A particle in a heptomino

· A · ·
B C D E
F · · ·
G · · ·

A to G are unit squares. Bound the lowest eigenvalue λ of the continuum −∇² in the lettered region, with ψ = 0 on its walls. Then bound the probabilities of some well-occupied squares.

Bounds, including those on probabilities, are rounded outwards (lower ones down, upper ones up). Gaps and the probabilities' ranges come from the printed bounds.

Enlarging the region lowers λ, so the enclosing 4×4 box gives λ ≥ π²(1/16 + 1/16) ≥ 1.233. Rounding it into a disc of the same area 7 also lowers it (Faber–Krahn), so λ ≥ 2.4048²π/7 ≥ 2.595. Along a wall-to-wall chord of length ℓ, the kinetic energy is at least π²/ℓ² per unit probability. Summed over the axis-parallel chords through a point, 1/ℓ² is 1/16 + 1/9 = 25/144 in B; 1/16 + 1/4 = 5/16 in C; 1/16 + 1 = 17/16 in D and E; 1/9 + 1 = 10/9 in F and G; 1/4 + 1 = 5/4 in A. So λ ≥ 25π²/144 ≥ 1.713.

The inscribed 4×1 rectangle BCDE gives λ ≤ 17π²/16 ≤ 10.49. A better trial state mixes the normalized ground states of three rectangles, each extended by zero: u₁ on BCDE (4×1, level 10.49), u₂ on BFG (1×3, level 10.97) and u₃ on AC (1×2, level 12.34). Where they overlap, (∫uᵢuⱼ, ∫∇uᵢ·∇uⱼ) is (0.0859, 0.148) for u₁u₂; (0.347, 1.08) for u₁u₃. These are rounded to the safe side, and ψ = 10u₁ + 3u₂ + 6u₃ has ∫ψ² ≥ 191.794 and ∫|∇ψ|² ≤ 1730.45, so λ ≤ 9.023.

Hersch's method gives each shared edge its own number p, and adds p∫ψ² over that edge to the energy on one side and −p∫ψ² on the other, which changes nothing in total. Each square then separates into intervals with these Robin coefficients at their ends (∞ at walls), and λ is at least the lowest square's level. The table gives each interval's two coefficients and its ground state, with rounded constants and coordinates measured within the square, and adds up the exact levels, each rounded down.

square | x ends: ground state | y ends: ground state | level ≥
A | (∞, ∞): sin(πx) | (−1.9, ∞): sinh(1.80(1−y)) | 9.86 − 3.24 = 6.62
B | (∞, −0.4): sin(1.26x) | (1.8, ∞): sin(2.25(1−y)) | 1.59 + 5.04 = 6.63
C | (0.4, 1.8): cos(1.26x − 0.31) | (∞, 1.9): sin(2.27y) | 1.59 + 5.14 = 6.73
D | (−1.8, 1.9): sinh(1.80(1−x) + 1.8) | (∞, ∞): sin(πy) | −3.24 + 9.86 = 6.62
E | (−1.9, ∞): sinh(1.80(1−x)) | (∞, ∞): sin(πy) | −3.24 + 9.86 = 6.62
F | (∞, ∞): sin(πx) | (1.9, −1.8): sinh(1.80y + 1.8) | 9.86 − 3.24 = 6.62
G | (∞, ∞): sin(πx) | (∞, −1.9): sinh(1.80y) | 9.86 − 3.24 = 6.62

Hence λ ≥ 6.62, set by A, D, E, F and G. Subdividing tightens this. Each row below uses the optimal p on its grid for the lower bound, and Rayleigh–Ritz with piecewise biquadratic functions for the upper one. Graded parts grow as 1:3:5:… from both ends.

parts per side | numbers p | functions | lower | upper | gap/upper | time
1 | 6 | 13 | 6.69 | 7.96 | 16% | 5 ms
2 equal | 40 | 81 | 7.03 | 7.84 | 10% | 8 ms
4 equal | 192 | 385 | 7.37 | 7.76 | 5.0% | 20 ms
8 equal | 832 | 1665 | 7.55 | 7.73 | 2.3% | 60 ms
8 graded | 832 | 1665 | 7.632 | 7.715 | 1.1% | 60 ms
16 graded | 3456 | 6913 | 7.687 | 7.712 | 0.32% | 0.3 s

The certificate's 6.62 closes 79% of the gap between Faber–Krahn's 2.595 and the upper bound 7.712.

Add a potential ±v where the ground state has probability P. As a trial state it gives λ(±v) ≤ λ ± vP, so with λ ≤ 7.712, Hersch's lower bounds on λ(+v) and λ(−v) confine P.

place | v | λ(+v) ≥ | λ(−v) ≥ | proved range of P | best trial state
C | 1 | 8.196 | 7.087 | 48.4% to 62.5% | 55.8%
B | 1 | 7.856 | 7.425 | 14.4% to 28.7% | 21.2%
A | 2 | 7.850 | 7.414 | 6.9% to 14.9% | 10.5%
D | 2 | 7.795 | 7.450 | 4.1% to 13.1% | 8.0%